# Superexchange as a rigorous lower bound: one C–H σ bond and two unpaired electrons of triplet meta-benzyne with its C6–H10 bond stretched to 2.45 Å

Triplet meta-benzyne (C₆H₄, SMILES [c]1c[c]ccc1, with its heavy atoms numbered from the left), with its C6–H10 bond stretched from 1.08 to 2.45 Å. We keep 4 electrons in 4 atom-centred combinations of ROHF/6-31G orbitals of the triplet, and freeze the other 36. They are 1 = sp(C6→H10), 2 = s(H10), 3 = sp(C1), 4 = sp(C3). Only the Coulomb integrals (pp|qq) are kept, and the mean field of the others is included in h.

H = Σ h_pq E_pq + ½ Σ (pq|rs) (E_pq E_rs − δ_qr E_ps), where E_pq = a†_p↑ a_q↑ + a†_p↓ a_q↓. It is defined by these rounded integrals, in millihartree, with h_pq = h_qp and (pq|rs) = (qp|rs) = (rs|pq). Any others are zero.
h11 = −1170, h22 = −997, h33 = −1107, h44 = −918, h12 = −82, h13 = −65, h14 = 20, h23 = 12, h24 = −4, h34 = −36
(11|11) = 647, (11|22) = 268, (11|33) = 288, (11|44) = 159, (22|22) = 605, (22|33) = 162, (22|44) = 101, (33|33) = 618, (33|44) = 194, (44|44) = 607

Proved bounds are rounded outwards, and the gaps between them come from the printed numbers. Means, estimates and other approximate numbers below are rounded one at a time, so a list of them can miss its exact total in the last digit, and one that shows as zero may just be small. The bounds and gains that are used to compare choices come from unrounded coefficients, so a proof with rounded ones can differ from them. Choices that are combined are tuned again together, so their gains do not simply add.

The aim is to bound the lowest energy E of 4 electrons from below, starting from the limit of weak hopping. Write n_p = E_pp, T_pq = E_pq + E_qp and S_p for the spin in orbital p, with numbers in place of subscripts, as in T12.

## Charges, spins and hops

H = D − 82 T12 − 65 T13 + 20 T14 + 12 T23 − 4 T24 − 36 T34,
where D depends only on the occupations. It is Σ h_pp n_p, plus (pp|pp) for each doubly occupied orbital, plus (pp|qq) n_p n_q for each p < q.

Writing the occupations of orbitals 1 to 4 in a row, D is lowest for 1111, where it is −3020. If the hops t T_pq between two singly occupied orbitals lead to occupations that are higher by Δ and Δ′, second-order perturbation theory lowers their singlet by J ≈ 2t²/Δ + 2t²/Δ′. That is Anderson's superexchange, which is an estimate and not a bound.

| hop | t | rise in D | estimated J |
| --- | --- | --- | --- |
| T12 | −82 | 390 (to 2011), 326 (to 0211) | 75.7 |
| T13 | −65 | 367 (to 2101), 322 (to 0121) | 49.3 |
| T14 | 20 | 497 (to 2110), 439 (to 0112) | 3.4 |
| T23 | 12 | 440 (to 1201), 459 (to 1021) | 1.3 |
| T24 | −4 | 502 (to 1210), 508 (to 1012) | 0.1 |
| T34 | −36 | 425 (to 1120), 412 (to 1102) | 12.4 |

## A trial state

H is small enough to diagonalize numerically, so we use the ground state to choose the total spin and up to six ways to pair the spins. Start from a spin state Φ with the occupations 1111, creating the electrons in the order of their orbitals. A bracket [pq] means that the spins of p and q are ↑↓ − ↓↑. Then mix in the hops, with amplitudes that are tuned between 0 and twice the estimate −t/Δ, and rounded:
Φ = 5[12][34] + 2[13][24]
X = 0.21 E12 + 0.23 E21 + 0.17 E13 + 0.19 E31 − 0.02 E14 − 0.06 E41 − 0.05 E23 + 0.09 E34 + 0.09 E43
ψ = (1 + X + X²/2) Φ
Summing exactly over its determinants gives, for the main couplings and hops,
⟨S1·S2⟩ ≈ −0.56, ⟨S1·S3⟩ ≈ −0.22, ⟨S3·S4⟩ ≈ −0.63
⟨T12⟩ ≈ 1.22, ⟨T13⟩ ≈ 0.60, ⟨T34⟩ ≈ 0.57
The hops contribute −159.5 to its energy and the rest of H −2951.9, both rounded up, so E ≤ −3111.4.

## Completing the square on each hop

When orbitals p and q hold two electrons, T_pq connects only their singlet |s⟩ to |20⟩ and |02⟩, each with the amplitude √2. For any α, α′ > 0 take the vectors x = α|20⟩ + √2 t|s⟩ and y = α′|02⟩ + √2 t|s⟩. The nonnegative operator xx†/α + yy†/α′ is then that part of t T_pq, plus α|20⟩⟨20| + α′|02⟩⟨02| + J|s⟩⟨s|. When they hold one or three electrons, T_pq has the eigenvalues ±1, so t T_pq + |t| ≥ 0. Altogether,
t T_pq ≥ −F(n_p, n_q) − J |s⟩⟨s|, with J = 2t²/α + 2t²/α′,
where F(2, 0) = α, F(0, 2) = α′, F = |t| when n_p + n_q is odd, and F = 0 otherwise. On singly occupied orbitals |s⟩⟨s| = ¼ − S_p·S_q.

A larger α gives a smaller J, but it is taken from the energy of the ionic occupations, which mustn't sink below the rest. So α can be about Δ, less |t| for each other hop that the transfer leaves with an odd number of electrons, plus the spin energy that the transfer destroys. Occupations with two transfers limit the sum of two α, and at a fixed sum, Σ t²/α is least with each α in proportion to |t|. These values were tuned numerically, and each J is rounded up. To allow for rounding, the tuning for a proof keeps 1.5 millihartree to spare on all the occupations but those of Φ.

| hop | Σ of the sizes of the other hops at its ends | α | α′ | J |
| --- | --- | --- | --- | --- |
| T12 | 101 | 390 | 326 | 75.8 |
| T13 | 150 | 265 | 272 | 63 |
| T14 | 187 | 265 | 260 | 6.1 |
| T23 | 187 | 156 | 159 | 3.7 |
| T24 | 150 | 16 | 16 | 4 |
| T34 | 101 | 195 | 190 | 27 |

Now H is at least D − Σ F plus spin terms. These are −J/4 for each hop whose orbitals are both singly occupied, and the Heisenberg model
75.8 S1·S2 + 63 S1·S3 + 6.1 S1·S4 + 3.7 S2·S3 + 4 S2·S4 + 27 S3·S4

## Bounding the spins

Each S_p·S_q lies between −¾ and ¼, which gives about −134.7. But a spin can't satisfy all its couplings at once, so split the model into clusters and bound each whole. Three spins with the couplings a, b and c have their lowest doublet at −(a + b + c)/4 − ½ √(a² + b² + c² − ab − bc − ca), because adding (a + b + c)/4 leaves an operator whose square is constant on doublets. The formula for three spins also gives the lowest singlet of four spins, with a, b, c = J12 + J34, J13 + J24, J14 + J23 in terms of their couplings. Every level of four spins that isn't a singlet appears among the four states with one spin down.

- 75.8 S1·S2 + 63 S1·S3 + 6.1 S1·S4 + 3.7 S2·S3 + 4 S2·S4 + 27 S3·S4 has a, b, c = 102.8, 67, 9.8, so the lowest singlet is near −85.5, the lowest state with one spin down near −64.1 and the state with all spins up near 44.9. It is at least −85.6.

With −J/4 for each hop between lone spins, summed and rounded down, the spin terms in 1111 are at least −85.6 − 44.9 = −130.5.

## Checking the occupations

An empty or doubly occupied orbital has no spin, so it drops out of its clusters, and what is left of each is bounded in the same way, rounding down. What remains is a classical problem: to find the lowest total among the 19 ways to occupy the orbitals. The closest contenders are these.

| occupations | D − D(1111) | Σ F | spin terms, at least | total |
| --- | --- | --- | --- | --- |
| 1111 | 0 | 0 | −130.5 | −130.5 |
| 0121 | 322 | 422 | −4 | −104 |
| 0211 | 326 | 427 | −27.1 | −128.1 |
| 2011 | 390 | 491 | −27.1 | −128.1 |
| 0220 | 683 | 809 | 0 | −126 |
| 2002 | 734 | 861 | 0 | −127 |
| 0202 | 806 | 932 | 0 | −126 |
| 2020 | 883 | 1009 | 0 | −126 |

The other 11 have totals of at least −52. Hence E ≥ −3020 − 130.5 = −3150.5.

The lower bound is at most 39.1 below the upper bound. Evaluating each nonnegative part in ψ shows where that slack lies.

| part | slack |
| --- | --- |
| the squares for T12 | 3.7 |
| the squares for T13 | 8.9 |
| the squares for T34 | 9.0 |
| the squares for the weaker hops | 10.2 |
| the bounds on the spin terms | 0.2 |
| occupations whose total isn't the lowest | 6.9 |
| rounding of the total and of the rows above | 0.2 |

## Letting α depend on the other orbitals

A transfer can cost much less once other electrons have moved, and a single α has to respect the cheapest case. The least rise in D for each of the main hops between lone spins, first from 1111 and then from any occupations with one electron at each of its ends, is: T12, 326 and 258; T13, 322 and 181; T14, 439 and 366; T23, 440 and 367; T24, 502 and 361; T34, 412 and 344.

The other orbitals' occupations commute with T_pq, so its squares may depend on them. When they differ from those in 1111, use other values β and β′ in place of α and α′. The singlet then costs 2t²/β + 2t²/β′, and any excess over J, rounded up, becomes F(1, 1).

With everything optimized again and nothing rounded, the bound would be about −3149.7 without any β. From there, using β for one hop would gain (computed, not proved): T12, 13.0; T13, 15.9; T14, 0.1; T23, 0.1; T24, 3.2; T34, 12.1. Doing it for all of these would gain 16.5. A hop can help with others though not alone, so start from all of them, and leave out each in turn, smallest gain first, if nine tenths of that total remains. Do it for T13.

| hop | α | α′ | J | β, β′ and F(1, 1) |
| --- | --- | --- | --- | --- |
| T12 | 387 | 323 | 76.4 | none |
| T13 | 328 | 283 | 55.7 | 41, 43, 347 |
| T14 | 155 | 155 | 10.4 | none |
| T23 | 93 | 93 | 6.2 | none |
| T24 | 68 | 70 | 1 | none |
| T34 | 360 | 347 | 14.7 | none |

The clusters become
- 76.4 S1·S2 + 55.7 S1·S3 + 10.4 S1·S4 + 6.2 S2·S3 + S2·S4 + 14.7 S3·S4 has a, b, c = 91.1, 56.7, 16.6, so the lowest singlet is near −73.4, the lowest state with one spin down near −63.6 and the state with all spins up near 41.1. It is at least −73.4.

With −J/4 for each hop between lone spins, summed and rounded down, the spin terms in 1111 are at least −73.4 − 41.1 = −114.5.

| occupations | D − D(1111) | Σ F | spin terms, at least | total |
| --- | --- | --- | --- | --- |
| 1111 | 0 | 0 | −114.5 | −114.5 |
| 0121 | 322 | 433 | −1.1 | −112.1 |
| 0211 | 326 | 424 | −14.8 | −112.8 |
| 2101 | 367 | 478 | −1.1 | −112.1 |
| 2011 | 390 | 488 | −14.8 | −112.8 |
| 1102 | 412 | 448 | −76.4 | −112.4 |
| 1120 | 425 | 461 | −76.4 | −112.4 |
| 1210 | 502 | 565 | −55.8 | −118.8 |
| 1012 | 508 | 567 | −55.8 | −114.8 |
| 0202 | 806 | 918 | 0 | −112 |

The other 9 have totals of at least −112. Hence E ≥ −3020 − 118.8 = −3138.8.

The lower bound is at most 27.4 below the upper bound. Evaluating each nonnegative part in ψ shows where that slack lies.

| part | slack |
| --- | --- |
| the squares for T12 | 3.8 |
| the squares for T13 | 7.0 |
| the squares for T34 | 2.0 |
| the squares for the weaker hops | 8.6 |
| the bounds on the spin terms | 0.0 |
| occupations whose total isn't the lowest | 6.0 |

## Result

So −3138.8 ≤ E ≤ −3111.4 is proved for this Hamiltonian. The window is 27.4 millihartree wide. Diagonalizing in floating point gives E ≈ −3111.7, which isn't part of the proof.

# The same method for 8 electrons in 6 orbitals of NCl at 2.50 Å

NCl, with its nuclei 2.50 Å apart along z. We keep 8 electrons in 6 atom-centred combinations of ROHF/cc-pVDZ orbitals of the triplet, and freeze the other 16. They are 1 = p(N→Cl), 2 = p(Cl→N), 3 = px(Cl), 4 = py(Cl), 5 = px(N), 6 = py(N). Only the Coulomb integrals (pp|qq) and the larger exchange integrals (pq|pq) are kept, and the mean field of the others is included in h.

H = Σ h_pq E_pq + ½ Σ (pq|rs) (E_pq E_rs − δ_qr E_ps), where E_pq = a†_p↑ a_q↑ + a†_p↓ a_q↓. It is defined by these rounded integrals, in units of 5 millihartree, with h_pq = h_qp and (pq|rs) = (qp|rs) = (rs|pq). Any others are zero.
h11 = −585, h22 = −626, h33 = −604, h44 = −604, h55 = −571, h66 = −571, h12 = −16, h35 = −4, h46 = −4
(11|11) = 143, (11|22) = 52, (11|33) = 43, (11|44) = 43, (11|55) = 130, (11|66) = 130, (22|22) = 107, (22|33) = 94, (22|44) = 94, (22|55) = 47, (22|66) = 47, (33|33) = 105, (33|44) = 94, (33|55) = 40, (33|66) = 40, (44|44) = 105, (44|55) = 40, (44|66) = 40, (55|55) = 147, (55|66) = 132, (66|66) = 147
(15|15) = 8, (16|16) = 8, (23|23) = 6, (24|24) = 6, (34|34) = 6, (56|56) = 7

The aim is to bound the lowest energy E of 8 electrons from below, starting from the limit of weak hopping.

## Charges, spins and hops

An exchange integral K = (pq|pq) contributes −2K S_p·S_q − ½ K n_p n_q, and also moves a pair between the occupations (n_p, n_q) = (2, 0) and (0, 2) with the amplitude K. Adding K to the energy of each of those two makes that pair hopping a square. Dropping these squares leaves
H ≥ D − 16 T12 − 4 T35 − 4 T46 − 16 S1·S5 − 16 S1·S6 − 12 S2·S3 − 12 S2·S4 − 12 S3·S4 − 14 S5·S6,
where D depends only on the occupations. It is Σ h_pp n_p, plus (pp|pp) for each doubly occupied orbital, plus ((pp|qq) − ½ K) n_p n_q for each p < q, less K where they hold (2, 0) or (0, 2).

Writing the occupations of orbitals 1 to 6 in a row, D is lowest for 112211, where it is −2812.5.

| hop | t | rise in D | estimated J |
| --- | --- | --- | --- |
| T12 | −16 | 86 (to 202211), 48 (to 022211) | 16.62 |
| T35 | −4 | 100.5 (to 111221) | none |
| T46 | −4 | 100.5 (to 112112) | none |

## A trial state

H is small enough to diagonalize numerically, so we use the ground state to choose the total spin and up to six ways to pair the spins. Start from a spin state Φ with the occupations 112211, creating the electrons in the order of their orbitals. A bracket [pq] means that the spins of p and q are ↑↓ − ↓↑, and any other lone spin is up. Then mix in the hops, with amplitudes that are tuned between 0 and twice the estimate −t/Δ, and rounded:
Φ = 10[12] − 3[15] − 3[16]
X = 0.15 E12 + 0.27 E21 + 0.04 E53 + 0.04 E64
ψ = (1 + X + X²/2) Φ
Summing exactly over its determinants gives, for the main couplings and hops,
⟨S1·S2⟩ ≈ −0.45, ⟨S1·S5⟩ ≈ 0.21, ⟨S1·S6⟩ ≈ 0.21, ⟨S5·S6⟩ ≈ 0.25
⟨T12⟩ ≈ 1.05
The hops contribute −17.435 to its energy and the rest of H −2815.976, both rounded up, so E ≤ −2833.41.

## Completing the square on each hop

These values were tuned numerically, and each J is rounded up.

| hop | Σ of the sizes of the other hops at its ends | α | α′ | J |
| --- | --- | --- | --- | --- |
| T12 | 0 | 109 | 32 | 20.7 |
| T35 | 0 | 10 | 21 | 4.73 |
| T46 | 0 | 10 | 21 | 4.73 |

A hop that has an odd number of electrons in 112211 itself would lose a whole |t| there. But its two values of F need only have a product of at least t², so move most of the cost to the other side:
T35: F(1, 2) = 9.7 and F(2, 1) = 1.65
T46: F(1, 2) = 9.7 and F(2, 1) = 1.65

Now H is at least D − Σ F plus spin terms. These are −J/4 for each hop whose orbitals are both singly occupied, and the Heisenberg model
20.7 S1·S2 − 16 S1·S5 − 16 S1·S6 − 12 S2·S3 − 12 S2·S4 − 12 S3·S4 + 4.73 S3·S5 + 4.73 S4·S6 − 14 S5·S6

## Bounding the spins

In 112211 only orbitals 1, 2, 5 and 6 have spins, so concentrate on the couplings among those, and bound each of the others by itself. Each S_p·S_q lies between −¾ and ¼, which gives about −27.03. But a spin can't satisfy all its couplings at once, so split the model into clusters and bound each whole.

- 20.7 S1·S2 − 16 S1·S5 − 16 S1·S6 − 14 S5·S6 has a, b, c = 6.7, −16, −16, so the lowest singlet is near −5.02, the lowest state with one spin down near −22.95 and the state with all spins up near −6.33. It is at least −22.95.

With −J/4 for each hop between lone spins, summed and rounded down, the spin terms in 112211 are at least −22.95 − 5.18 = −28.13.

## Checking the occupations

What remains is a classical problem: to find the lowest total among the 90 ways to occupy the orbitals. The closest contenders are these.

| occupations | D − D(112211) | Σ F | spin terms, at least | total |
| --- | --- | --- | --- | --- |
| 112211 | 0 | 3.3 | −28.13 | −31.43 |
| 122111 and one more with the same numbers | 3 | 17.65 | −16.24 | −30.89 |
| 022112 and one more with the same numbers | 13.5 | 43.35 | 0 | −29.85 |
| 202211 | 86 | 112.3 | −3.5 | −29.8 |
| 202220 and one more with the same numbers | 89.5 | 119 | 0 | −29.5 |

The other 82 have totals of at least −23.24. Hence E ≥ −2812.5 − 31.43 = −2843.93.

The lower bound is at most 10.52 below the upper bound.

| part | slack |
| --- | --- |
| the squares for T12 | 2.72 |
| the squares for the weaker hops | 2.72 |
| the squares for pair hopping | 0.31 |
| the bounds on the spin terms | 1.04 |
| occupations whose total isn't the lowest | 3.72 |
| rounding of the total and of the rows above | 0.01 |

## Letting α depend on the other orbitals

The least rise in D for each of the main hops between lone spins, first from 112211 and then from any occupations with one electron at each of its ends, is: T12, 48 and −228.

The other orbitals' occupations commute with T_pq, so its squares may depend on them. When they differ from those in 112211, use other values β and β′ in place of α and α′.

With everything optimized again and nothing rounded, the bound would be about −2843.42 without any β. From there, using β for one hop would gain (computed, not proved): T12, 2.66. Do it for T12.

| hop | α | α′ | J | β, β′ and F(1, 1) |
| --- | --- | --- | --- | --- |
| T12 | 57 | 57 | 17.97 | 77, 29, 6.34 |
| T35 | 15 | 119 | 2.41 | none |
| T46 | 15 | 119 | 2.41 | none |

T35: F(1, 2) = 11 and F(2, 1) = 1.46
T46: F(1, 2) = 11 and F(2, 1) = 1.46

The clusters become
- 17.97 S1·S2 − 16 S1·S5 − 16 S1·S6 − 14 S5·S6 has a, b, c = 3.97, −16, −16, so the lowest singlet is near −2.98, the lowest state with one spin down near −21.21 and the state with all spins up near −7.01. It is at least −21.22.

With −J/4 for each hop between lone spins, summed and rounded down, the spin terms in 112211 are at least −21.22 − 4.5 = −25.72.

| occupations | D − D(112211) | Σ F | spin terms, at least | total |
| --- | --- | --- | --- | --- |
| 112211 | 0 | 2.92 | −25.72 | −28.64 |
| 122111 and one more with the same numbers | 3 | 17.46 | −13.92 | −28.38 |
| 212210 and one more with the same numbers | 9.5 | 32.46 | 0 | −22.96 |
| 112220 and one more with the same numbers | 11.5 | 21.34 | −17.98 | −27.82 |
| 022112 and one more with the same numbers | 13.5 | 41.46 | 0 | −27.96 |
| 122102 and one more with the same numbers | 14.5 | 42 | 0 | −27.5 |
| 222002 and one more with the same numbers | 111.5 | 134 | 0 | −22.5 |
| 122012 and one more with the same numbers | 112.5 | 136.46 | −4 | −27.96 |
| 022022 and one more with the same numbers | 120.5 | 148 | 0 | −27.5 |

The other 73 have totals of at least −17.92. Hence E ≥ −2812.5 − 28.64 = −2841.14.

The lower bound is at most 7.73 below the upper bound.

| part | slack |
| --- | --- |
| the squares for T12 | 1.64 |
| the squares for the weaker hops | 2.34 |
| the squares for pair hopping | 0.31 |
| the bounds on the spin terms | 0.74 |
| occupations whose total isn't the lowest | 2.69 |
| rounding of the total and of the rows above | 0.01 |

## Result

So −2841.14 ≤ E ≤ −2833.41 is proved for this Hamiltonian. The window is 7.73 wide (about 39 millihartree). Diagonalizing in floating point gives E ≈ −2833.77, which isn't part of the proof.